Confining the equilibrium size of ¹Σg⁺ in two electrons on two charges 7/4

Two electrons move in the continuum around fixed point charges: X(1) and X(2) are a distance R apart. In atomic units Ĥ = h₁ + h₂ + 1/r₁₂ + C/R, with h = −∇²/2 − (7/4)/r_X(1) − (7/4)/r_X(2). Here C/R is the centres' exact repulsion, so C is 3.0625. The point group is D∞h, of whose rotations about the z axis only multiples of 45° are used to sort the states. E(R) is the lowest level in ¹Σg⁺ (totally symmetric). Where is its minimum?

Bounds are rounded outwards (lower ones down, upper ones up), and each chord's constant term comes from its rounded slope. Gaps and the percentage come from the printed numbers, and the gaps are rounded up.

At each size, h is replaced by certified lower bounds on its levels, and 1/r₁₂ by the smaller (Q r₁₂ Q)⁻¹ on a set Q of orbital pairs. That is Bazley's lower bound on E, and it also gives a ρ below the next level. A normalized ψ of K correlated Gaussians gives the upper bound λ, with residual r = (Ĥ − λ)ψ. For a shift c that makes Ĥ + c positive, (Ĥ − E)(Ĥ − ρ)/(Ĥ + c) ≥ 0. This weighted form of Temple's inequality puts E within the gap μ(ρ + c)/(ρ − λ) of λ, for a certified μ ≥ ⟨r|(Ĥ + c)⁻¹|r⟩, rounded up far enough to cover the rounding of λ. An uncertified scan with a small basis locates the well and guides the choice of sizes. At R = 1.27, where ρ = −1.431 and c = 8.189:

K | λ | weighted gap
8 | −3.0207 | 0.0144·6.758/1.5897 ≤ 0.0613
16 | −3.02594 | 0.00208·6.758/1.59494 ≤ 0.00882
32 | −3.026683 | 0.000173·6.758/1.595683 ≤ 0.000733
64 | −3.0267419 | 1.21×10⁻⁵·6.758/1.5957419 ≤ 0.0000513
128 | −3.02674593 | 9.21×10⁻⁷·6.758/1.59574593 ≤ 0.00000391

The well's lowest upper bound is U = −3.02674593, at R = 1.27. Other sizes, each with its own c, can do with fewer Gaussians where they lie well above that:

R | Bazley | ρ | K | λ | weighted gap | best lower bound L | seconds
0.4 | −0.6748 | 1.954 | 8 | −0.5925 | 0.0105·12.798/2.5465 ≤ 0.0528 | −0.6453 | 4.8
0.85 | −2.9095 | −0.921 | 16 | −2.84536 | 0.00178·7.877/1.92436 ≤ 0.00729 | −2.85265 | 4.3
1.1 | −3.0637 | −1.299 | 32 | −3.007795 | 0.000158·7.117/1.708795 ≤ 0.000659 | −3.008454 | 5.2
1.21 | −3.0740 | −1.392 | 64 | −3.0247502 | 9.91×10⁻⁶·6.878/1.6327502 ≤ 0.0000418 | −3.0247920 | 6.1
1.248 | −3.0747 | −1.418 | 128 | −3.02648511 | 9.32×10⁻⁷·6.729/1.60848511 ≤ 0.00000390 | −3.02648901 | 11
1.262 | −3.0736 | −1.426 | 128 | −3.02670916 | 8.67×10⁻⁷·6.748/1.60070916 ≤ 0.00000366 | −3.02671282 | 13
1.267 | −3.0735 | −1.429 | 128 | −3.02673972 | 8.17×10⁻⁷·6.754/1.59773972 ≤ 0.00000346 | −3.02674318 | 14
1.27 | −3.0733 | −1.431 | 128 | −3.02674593 | 9.21×10⁻⁷·6.758/1.59574593 ≤ 0.00000391 | −3.02674984 | 15
1.2745 | −3.0729 | −1.434 | 128 | −3.02673857 | 1.06×10⁻⁶·6.764/1.59273857 ≤ 0.00000451 | −3.02674308 | 11
1.279 | −3.0740 | −1.437 | 128 | −3.02671172 | 8.48×10⁻⁷·6.769/1.58971172 ≤ 0.00000362 | −3.02671534 | 14
1.293 | −3.0725 | −1.444 | 128 | −3.02650679 | 8.62×10⁻⁷·6.788/1.58250679 ≤ 0.00000370 | −3.02651049 | 16
1.33 | −3.0689 | −1.464 | 64 | −3.0251519 | 1.10×10⁻⁵·6.634/1.5611519 ≤ 0.0000468 | −3.0251987 | 8.1
1.43 | −3.0565 | −1.509 | 32 | −3.016804 | 0.000189·6.55/1.507804 ≤ 0.000822 | −3.017626 | 4.9
1.7 | −3.0077 | −1.755 | 32 | −2.97785 | 0.000209·6.244/1.22285 ≤ 0.00107 | −2.97892 | 4.6
2.3 | −2.9186 | −2.181 | 32 | −2.90330 | 0.000230·5.888/0.72230 ≤ 0.00188 | −2.90518 | 5.1
2.55 | −2.9013 | −2.254 | 8 | −2.886 | 0.0134·5.746/0.632 ≤ 0.122 | −2.9013 | 4.6
2.75 | −2.8951 | −2.283 | 32 | −2.88924 | 0.000142·5.804/0.60624 ≤ 0.00136 | −2.89060 | 6.5
2.95 | −2.8952 | −2.301 | 8 | −2.8876 | 0.00779·5.861/0.5866 ≤ 0.0779 | −2.8952 | 4.5
3.3 | −2.9030 | −2.313 | 8 | −2.8981 | 0.00555·5.959/0.5851 ≤ 0.0566 | −2.9030 | 4.6
4.5 | −2.9405 | −2.292 | 8 | −2.9374 | 0.00227·6.228/0.6454 ≤ 0.0220 | −2.9405 | 4.3

Scaling lengths by R turns R²Ĥ into a kinetic energy plus R times a fixed potential, so R²E is concave and lies above its chords. Between sizes a and b, R²(E − U) is therefore at least its own chord less |U|(R − a)(b − R). Give each size with L > U the reach w = R√((L − U)/|U|), rounded down. By Cauchy–Schwarz, E stays above U between two sizes whose reaches add up to more than the step between them:

R | L − U | w | w + next w, against the step
0.4 | 2.38144593 | 0.354 | 0.557 > 0.45
0.85 | 0.17409593 | 0.203 | 0.2885 > 0.25
1.1 | 0.01829193 | 0.0855 | 0.1162 > 0.11
1.21 | 0.00195393 | 0.0307 | 0.0421 > 0.038
1.248 | 0.00025692 | 0.0114 | 0.01557 > 0.014
1.262 | 0.00003311 | 0.00417 | 0.00537 > 0.005
1.267 | 0.00000275 | 0.0012 | —
1.27 | −0.00000391 | no reach | —
1.2745 | 0.00000285 | 0.00123 | 0.00529 > 0.0045
1.279 | 0.00003059 | 0.00406 | 0.01546 > 0.014
1.293 | 0.00023544 | 0.0114 | 0.0414 > 0.037
1.33 | 0.00154723 | 0.03 | 0.1084 > 0.1
1.43 | 0.00911993 | 0.0784 | 0.2914 > 0.27
1.7 | 0.04782593 | 0.213 | 0.673 > 0.6
2.3 | 0.12156593 | 0.46 | 0.979 > 0.25
2.55 | 0.12544593 | 0.519 | 1.102 > 0.2
2.75 | 0.13614593 | 0.583 | 1.197 > 0.2
2.95 | 0.13154593 | 0.614 | 1.281 > 0.35
3.3 | 0.12374593 | 0.667 | 1.426 > 1.2
4.5 | 0.08624593 | 0.759 | —

For small R, uniting the centres and dropping the electrons' repulsion (1s², charge 7/2) gives E ≥ −12.25 + 3.0625/R, which is at least −2.05 up to R = 0.3. Its reach there is 0.17, and 0.524 > 0.1 joins it to R = 0.4. Over R ≤ 4.5, then, E is lowest between R = 1.267 and 1.2745 (±0.30%), which proves a local minimum. The chords there, rounded down to R²E ≥ 4.87483885 − 7.68242809R and 4.89604372 − 7.69912484R, keep E above −3.0267515 and −3.0267563, so that minimum is in [−3.0267563, −3.02674593]. E is at least −2.89060 at R = 2.75 and down to −2.9374 or less at 4.5, so a barrier separates the well from the latter size. Scaling a trial function of kinetic energy T from its own size a gives E(R) ≤ T(a/R)² + (λ − T)(a/R). That is weakest between R = 3.3 and 4.5, where T = 3.0117 and 3.0583, and keeps E below −2.844 all the way. So the barrier is between 0.13614593 and 0.1827563 high. The minimum is at least 0.0357437 above separated centres with one 1s electron on a charge 7/4 and one 1s electron on another charge 7/4 (−49/32 − 49/32 = −3.0625). Bazley's bounds alone first exceed U at R = 0.85 and 1.7, going outwards.